Two-mode Dicke model of 5 + 4 qubits

Qubits with Pauli matrices X, Y, Z form groups of N = 5 and 4, and Σₛ sums over group s. They couple to two untruncated modes through q = a + a†, q′ = b + b† and yₛ = ΣₛXᵢ/√Nₛ. In units of a's quantum,
H = a†a + 4b†b + 0.125Σ₁Zᵢ + 0.25Σ₂Zᵢ + 0.4qy₁ + 0.3qy₂ − 0.3q′y₁ + 0.2q′y₂.
Enclose the ground energy E over all spin sectors, and ⟨q²⟩.

Bounds are rounded outwards (lower ones down, upper ones up), and product states' energies are rounded up. Gaps come from the printed numbers.

With |A|² = A†A, a†a = |a − a†|²/4 + q²/4 − 1/2, so the commuting coordinates x = (q, q′, y₁, y₂) have the potential xᵀKx/4, with K = [1, 0, 0.8, 0.6; 0, 4, −0.6, 0.4; 0.8, −0.6, 0, 0; 0.6, 0.4, 0, 0]. The qubits' splittings are Δ = 0.25, 0.5. If each group were an oscillator (Holstein–Primakoff), the squared frequencies would be the eigenvalues of diag(1, 4, 0.25, 0.5)(K + diag(0, 0, 0.25, 0.5)), so z⁴ − 17.3125z³ + 20.308125z² + 1.015625z − 0.4488 = 0 and z ≈ −0.163, 0.132, 1.30, 16.0. A negative root means that ⟨X⟩ = 0 is unstable at large N, so there is no estimate. A product state with ⟨X⟩ = 0.972, 0.846, and each mode in its best Gaussian state, gives E ≤ −2.6007. Ritz's method on 14880 permutation-symmetric states about ⟨X⟩ = 0 gives E ≤ −2.6250, a gain of C ≈ 0.0243.

From below, subtract |A|²/4 for one operator A on each mode and each qubit, as if the ground state were a Gaussian in x.
For a: A = (a − a†) + 0.984q − 0.001q′ + 0.859y₁ + 0.496y₂. Its commutator leaves (0.984 − 1)/2 = −0.008.
For b: A = 2(b − b†) − 0.001q + 1.999q′ − 0.292y₁ + 0.188y₂. Its commutator leaves (3.998 − 4)/2 = −0.001.
For a qubit of group 1: A = −icY + 1.026(X − y₁/√5) + (0.083q − 0.014q′ + 0.226y₁ − 0.133y₂)/√5. Its own X has the weight 1.026 + (0.226 − 1.026)/5 = 0.866, so c = 0.25/0.866 ≈ 0.28868 makes the commutator supply 0.125Z. In the sum over the group, Σ(X − y/√N)² = N − y² and its cross terms cancel, so the group costs 5(c² + 1.026²)/4 ≤ 1.4201.
For a qubit of group 2: A = −icY + 0.977(X − y₂/√4) + (0.152q + 0.029q′ − 0.422y₁ + 0.808y₂)/√4. Its own X has the weight 0.977 + (0.808 − 0.977)/4 = 0.93475, so c = 0.5/0.93475 ≈ 0.53490, and the cost is 4(c² + 0.977²)/4 ≤ 1.2407.
Let W's rows be the linear forms in x that end each A. What is left of K is
K + diag(0, 0, 1.026², 0.977²) − WᵀW = [0.00175, −0.000263, −0.000162, 0.000347; −0.000263, 0.002961, −0.000031, −0.00061; −0.000162, −0.000031, 0.000371, −0.000134; 0.000347, −0.00061, −0.000134, 0.002616].
That is positive semidefinite, with the nonzero pivots 0.0018, 0.0029, 3.5e-4, 0.0024, so E ≥ −0.008 − 0.001 − 1.4201 − 1.2407 = −2.6698.

With more digits, and with parts of W left out:
restriction | lower bound | gap/C | time
no x in the modes' A (adiabatic) | −5.101 | 102 | 10 ms
W diagonal | −3.596 | 40 | 10 ms
no q or q′ in the qubits' A | −2.673 | 2.0 | 10 ms
no y in the modes' A | −3.198 | 24 | 10 ms
no restriction | −2.6634 | 1.6 | 10 ms

Re-optimized squares give H + 0.05q² ≥ −2.3209 and H − 0.05q² ≥ −3.1947. Subtracting E ≤ −2.625 and dividing shows 6.082 ≤ ⟨q²⟩ ≤ 11.394 in the ground state, where a's vacuum has 1.

With one thing changed, and C taken afresh in each row:
change | product state's ⟨X⟩ | its energy | oscillator estimate | E | gap/C
mode–qubit couplings × 0.25 | 0, 0 | −1.625000 | −1.639475 | [−1.639340, −1.639328] | 8.4e-4
× 0.5 | 0, 0 | −1.62500 | −1.70520 | [−1.69591, −1.69492] | 0.014
× 0.75 | 0.891, 0.594 | −1.854 | unstable | [−1.947, −1.914] | 0.55
× 1.5 | 0.995, 0.968 | −5.2245 | unstable | [−5.2564, −5.2318] | 3.4
× 2 | 0.998, 0.99 | −9.0957 | unstable | [−9.1147, −9.0987] | 5.3
each N × 4 | 0.972, 0.846 | −10.402 | unstable | [−10.459, −10.425] | 1.5
each N × 20 | 0.972, 0.846 | −52.014 | unstable | [−52.069, −52.036] | 1.5